Ground-state bootstrap of a triangle of quartic oscillators

On the whole of ℝ³, with ħ = 1, H = ½(p_x² + p_y² + p_z²) + V and
  V = 0.5(x² + y² + z²) + 0.25(x⁴ + y⁴ + z⁴) + 0.25(x²y² + x²z² + y²z²) − 0.25(x + y + z).
Bound the ground energy E₀ on both sides.

Bounds, including derived ones, are rounded outwards (lower ones down, upper ones up). Widths, growth factors and percentages come from the printed numbers, and keep two significant digits.

Expanded, V = 0.25x⁴ + 0.25x²y² + 0.25x²z² + 0.25y⁴ + 0.25y²z² + 0.25z⁴ + 0.5x² + 0.5y² + 0.5z² − 0.25x − 0.25y − 0.25z. The ground state is invariant under (y, z) → (z, y) and (x, y) → (y, x). The partial derivatives of V are
  V_x = x³ + 0.5xy² + 0.5xz² + x − 0.25
  V_y = 0.5x²y + y³ + 0.5yz² + y − 0.25
  V_z = 0.5x²z + 0.5y²z + z³ + z − 0.25
Stationarity, ⟨[H, O]⟩ = 0, gives
  O = xp_x: ⟨p_x²⟩ = ⟨x⁴⟩ + 0.5⟨x²y²⟩ + 0.5⟨x²z²⟩ + ⟨x²⟩ − 0.25⟨x⟩
  O = p_x: ⟨x³⟩ + 0.5⟨xy²⟩ + 0.5⟨xz²⟩ + ⟨x⟩ − 0.25 = 0
So E₀ = ⟨ε⟩, with ε = 0.75x⁴ + 0.75x²y² + 0.75x²z² + 0.75y⁴ + 0.75y²z² + 0.75z⁴ + x² + y² + z² − 0.375x − 0.375y − 0.375z.

Every state has ⟨O†O⟩ ≥ 0, and the ground state also has ⟨O†[H, O]⟩ ≥ 0, as O cannot lower its energy. For O = ∂_x + W, with a polynomial W, these are ⟨P⟩ ≥ 0 and ⟨N⟩ ≥ 0, where
  P = xV_x + W² − W_x, N = ½V_xx − 2WV_x + 0.5|∇W|², and likewise in the other variables.

From below:
  O = ∂_x − 0.19 + 1.3x + 0.07x² + 0.04y² + 0.04z²: P₁ = 1.0049x⁴ + 0.5056x²y² + 0.5056x²z² + 0.0016y⁴ + 0.0032y²z² + 0.0016z⁴ + 0.182x³ + 0.104xy² + 0.104xz² + 2.6634x² − 0.0152y² − 0.0152z² − 0.884x − 1.2639
  O = ∂_y − 0.19 + 1.3y + 0.04x² + 0.07y² + 0.04z²: P₂ = 0.0016x⁴ + 0.5056x²y² + 0.0032x²z² + 1.0049y⁴ + 0.5056y²z² + 0.0016z⁴ + 0.104x²y + 0.182y³ + 0.104yz² − 0.0152x² + 2.6634y² − 0.0152z² − 0.884y − 1.2639
  O = ∂_z − 0.19 + 1.3z + 0.04x² + 0.04y² + 0.07z²: P₃ = 0.0016x⁴ + 0.0032x²y² + 0.5056x²z² + 0.0016y⁴ + 0.5056y²z² + 1.0049z⁴ + 0.104x²z + 0.104y²z + 0.182z³ − 0.0152x² − 0.0152y² + 2.6634z² − 0.884z − 1.2639
  ε − 0.5P₁ − 0.5P₂ − 0.5P₃ = 0.24595x⁴ + 0.2428x²y² + 0.2428x²z² + 0.24595y⁴ + 0.2428y²z² + 0.24595z⁴ − 0.091x³ − 0.052x²y − 0.052x²z − 0.052xy² − 0.052xz² − 0.091y³ − 0.052y²z − 0.052yz² − 0.091z³ − 0.3165x² − 0.3165y² − 0.3165z² + 0.067x + 0.067y + 0.067z + 1.89585
This equals 1.716 + vᵀGv, where the positive pivots of G's Gaussian elimination show that it is a sum of squares:
  v = (z², y², x², z, y, x, 1), G = [0.24595, 0.1214, 0.1214, −0.0455, −0.026, −0.026, −0.168; 0.1214, 0.24595, 0.1214, −0.026, −0.0455, −0.026, −0.168; 0.1214, 0.1214, 0.24595, −0.026, −0.026, −0.0455, −0.168; −0.0455, −0.026, −0.026, 0.0195, 0, 0, 0.0335; −0.026, −0.0455, −0.026, 0, 0.0195, 0, 0.0335; −0.026, −0.026, −0.0455, 0, 0, 0.0195, 0.0335; −0.168, −0.168, −0.168, 0.0335, 0.0335, 0.0335, 0.17985], pivots ≈ 0.25, 0.19, 0.17, 0.011, 0.0083, 1.5×10⁻⁴, 0.0066
Hence E₀ ≥ 1.716.

From above:
  O = ∂_x + 1.7x: N₄ = −3.4x⁴ − 1.7x²y² − 1.7x²z² − 1.9x² + 0.25y² + 0.25z² + 0.85x + 1.945
  O = ∂_y + 1.7y: N₅ = −1.7x²y² − 3.4y⁴ − 1.7y²z² + 0.25x² − 1.9y² + 0.25z² + 0.85y + 1.945
  O = ∂_z + 1.7z: N₆ = −1.7x²z² − 1.7y²z² − 3.4z⁴ + 0.25x² + 0.25y² − 1.9z² + 0.85z + 1.945
  −ε − 0.32N₄ − 0.32N₅ − 0.32N₆ − 0.06V_x − 0.06V_y − 0.06V_z = 0.338x⁴ + 0.338x²y² + 0.338x²z² + 0.338y⁴ + 0.338y²z² + 0.338z⁴ − 0.06x³ − 0.03x²y − 0.03x²z − 0.03xy² − 0.03xz² − 0.06y³ − 0.03y²z − 0.03yz² − 0.06z³ − 0.552x² − 0.552y² − 0.552z² + 0.043x + 0.043y + 0.043z − 1.8222
This equals −2.19 + vᵀGv:
  v = (z², y², x², z, y, x, 1), G = [0.338, 0.169, 0.169, −0.03, −0.015, −0.015, −0.28; 0.169, 0.338, 0.169, −0.015, −0.03, −0.015, −0.28; 0.169, 0.169, 0.338, −0.015, −0.015, −0.03, −0.28; −0.03, −0.015, −0.015, 0.008, 0, 0, 0.0215; −0.015, −0.03, −0.015, 0, 0.008, 0, 0.0215; −0.015, −0.015, −0.03, 0, 0, 0.008, 0.0215; −0.28, −0.28, −0.28, 0.0215, 0.0215, 0.0215, 0.3678], pivots ≈ 0.34, 0.25, 0.23, 0.0053, 0.0050, 0.0045, 0.0073
Hence E₀ ≤ 2.19.

Give weight 1 to x, y and z and weight 2 to each momentum. Both conditions, for all O up to a total weight, and stationarity, for products of two such O, form a semidefinite program in the moments. Its least and greatest ⟨H⟩ bound E₀, and its duals are checked exactly. The width between the bounds is relative to the zero-point energy, E₀ − min V ≈ 2.00.

constraints | free moments | lower | upper | width | seconds
⟨V⟩ with position moments only | 10 | −0.0890 | none | — | 0.01
weight 2, without ⟨O†[H, O]⟩ ≥ 0 | 9 | 1.73 | none | — | 0.02
weight 2 (13 operators) | 13 | 1.73 | 2.17 | 0.22 | 0.03
weight 3 (32 operators) | 34 | 1.90764 | 1.921 | 0.0067 | 0.2
weight 4 (71 operators) | 62 | 1.9084421 | 1.908532 | 4.5×10⁻⁵ | 2
weight 5 (140 operators) | 118 | 1.90844448 | 1.90844452 | 2.0×10⁻⁸ | 14

Trial states give E₀ ≤ 1.9098 (Hartree product) and E₀ ≤ 1.90844449 (24 oscillator states a variable). The bootstrap's upper bound passes the first at weight 4.

With constraints left out at weight 4, each bound's distance from the opposite end of the best interval, [1.90844448, 1.90844449], grows by the factor in brackets:

restriction | lower | upper
momenta appear in no product | 1.9049 (×1500) | 2.16 (×2900)
no product of two momenta | 1.908425 (×8.2) | 1.90856 (×1.3)
no O above weight 2 mixes variables | 1.9017 (×2800) | 1.922 (×150)
no O above weight 2 mixes three variables | 1.9084419 (×1.1) | 1.908532 (×1.0)
⟨O†O⟩ only without momenta | 1.66 (×1.0×10⁵) | 1.924 (×180)

The same constraints bound other means. The further columns are uncertified.

mean of | certified at weight 4 | a loose optimum at weight 2, without ⟨O†[H, O]⟩ ≥ 0 | Hartree product state
x | [0.11018, 0.11023] | 0.099 | 0.11
x² | [0.34253, 0.34264] | 0.38 | 0.34
xy | [0.01151, 0.01158] | 0.0089 | 0.012
x⁴ | [0.33239, 0.33263] | 0.16 | 0.33
p_x² | [0.76153, 0.76162] | 0.67 | 0.76

The variance of x is at least 0.33, so the dipole sum rule makes its polarizability at least 4 × 0.33² ≥ 0.435. A Gaussian with variances 0.33, 0.33 and 0.33, centred at (0.11, 0.11, 0.11), gives E₀ ≤ 1.91790, above the best upper bound by 0.47% of the zero-point energy. The harmonic approximation min V + ½Σω, with min V ≈ −0.089 and ω ≈ 1.07, 1.07, 1.14, gives 1.551, which is provably too low.